Three-photon Rabi model with a Kerr term: can a converged truncation be trusted?

A doublet (σz = ±1, σ₊ = σ₋† = |↑⟩⟨↓|) couples to an untruncated oscillator a. In units of a's quantum,
H = a†a + 0.5σz + 0.0024a†²a² + 0.04(a³ + a†³)(σ₊ + σ₋).
Among the states that H connects to |0,↓⟩ (no quanta), the lowest level seems to settle when a few are kept. Is that plateau the sector's ground energy?

Bounds are rounded outwards (lower ones down, upper ones up). Gaps and percentages come from the printed numbers, and the percentage for the plateau is rounded up.

a³σ₊ annihilates |0,↓⟩, and a†³σ₊ and a†³σ₋ alternately generate |0,↓⟩, |3,↑⟩, |6,↓⟩, |9,↑⟩, |12,↓⟩, …. In this chain d(n) = ⟨n|H|n⟩ and β(n) = ⟨n−1|H|n⟩², counting sites from 0.
|6j,↓⟩: d(2j) = 6j − 0.5 + 0.0024(6j)(6j−1) = 0.0864j² + 5.9856j − 0.5, β(2j) = 0.0016(6j)(6j−1)(6j−2).
|6j+3,↑⟩: d(2j+1) = (6j+3) + 0.5 + 0.0024(6j+3)(6j+2) = 0.0864j² + 6.072j + 3.5144, β(2j+1) = 0.0016(6j+3)(6j+2)(6j+1).
Thus d = −0.5, 3.5144, 5.572, 9.6728, 11.8168, 16.004, 18.2344, 22.508, … and β = 0, 0.0096, 0.192, 0.8064, 2.112, 4.368, 7.8336, 12.768, ….

Cut after sites 1, 2, 3, 4, 6 and 8, the chain gives the upper bounds −0.50238996, −0.50240891, −0.50240916, −0.50240916, −0.50240916 and −0.50240916.

Further along, a flat wave of alternating sign has about this energy:
n | (d(n) + d(n+1))/2 | β(n+1) | β(n+2) | mean d minus both √β
2 | 7.6224 | 0.8064 | 2.112 | 5.27
4 | 13.9104 | 4.368 | 7.8336 | 9.02
10 | 33.8112 | 52.3776 | 68.544 | 18.3
20 | 70.4352 | 381.2256 | 439.296 | 30.0
40 | 156.6432 | 2905.1616 | 3124.8 | 46.8
100 | 518.9472 | 44069.2896 | 45395.712 | 96.0
200 | 1468.3872 | 349066.5696 | 354311.232 | 282
400 | 4663.2672 | 2778645.1296 | 2799502.272 | 1323

For any weight q > 0, a link can lower the energy by at most qψ(n)² + (β/q)ψ(n−1)², by a completed square. So H ≥ diag R, with R(n) = d(n) − q(n) − β(n+1)/q(n+1) and q(0) = 0. The weights q(2j) = 0.002(6j)(6j−1) and q(2j+1) = 0.002(6j+3)(6j+2) give
R(2j) = 0.0864j² + 5.9856j − 0.5 − 0.002(6j)(6j−1) − 0.8(6j+1) = 0.0144j² + 1.1976j − 1.3,
R(2j+1) = 0.0864j² + 6.072j + 3.5144 − 0.002(6j+3)(6j+2) − 0.8(6j+4) = 0.0144j² + 1.212j + 0.3024.
So the lowest energy is E ≥ R(0) = −1.3.

Now keep up to 6 sites exact. Beyond site 5, R(n) ≥ R(6) = 2.4224 ≥ x = −0.50242, so there the pivots of H − x, eliminated inwards by p(n) = d(n) − x − β(n+1)/p(n+1), are at least q(n). From q(6) = 0.612, rounding down:
p(5): 16.50642 − 7.8336/0.612 → 3.70642
p(4): 12.31922 − 4.368/3.70642 → 11.14072
p(3): 10.17522 − 2.112/11.14072 → 9.98564
p(2): 6.07442 − 0.8064/9.98564 → 5.99366
p(1): 4.01682 − 0.192/5.99366 → 3.98478
p(0): 0.00242 − 0.0096/3.98478 → 0.00001
All are positive, so E ≥ −0.50242. Each row below is a separate certificate, whose pivots keep more digits than the worked ones. With S = d(0) − E ≈ 0.00241:
last site kept | lower (pivots) | upper (chain cut there) | gap/S | time
1 | −0.5117 | −0.5023 | 3.9 | 5 ms
2 | −0.50266 | −0.50240 | 0.11 | 4 ms
3 | −0.50241016 | −0.50240916 | 4.1e-4 | 5 ms
4 | −0.502409196 | −0.502409169 | 1.1e-5 | 5 ms
5 | −0.5024091698 | −0.5024091693 | 2.1e-7 | 4 ms

So the plateau is the lowest level, to within 0.0005% of S. The last trial state peaks on site 0, |0,↓⟩, with ⟨a†a⟩ ≈ 0.00183 and ⟨σz⟩ ≈ −0.999 (uncertified). The first bound is short by 33095% of S.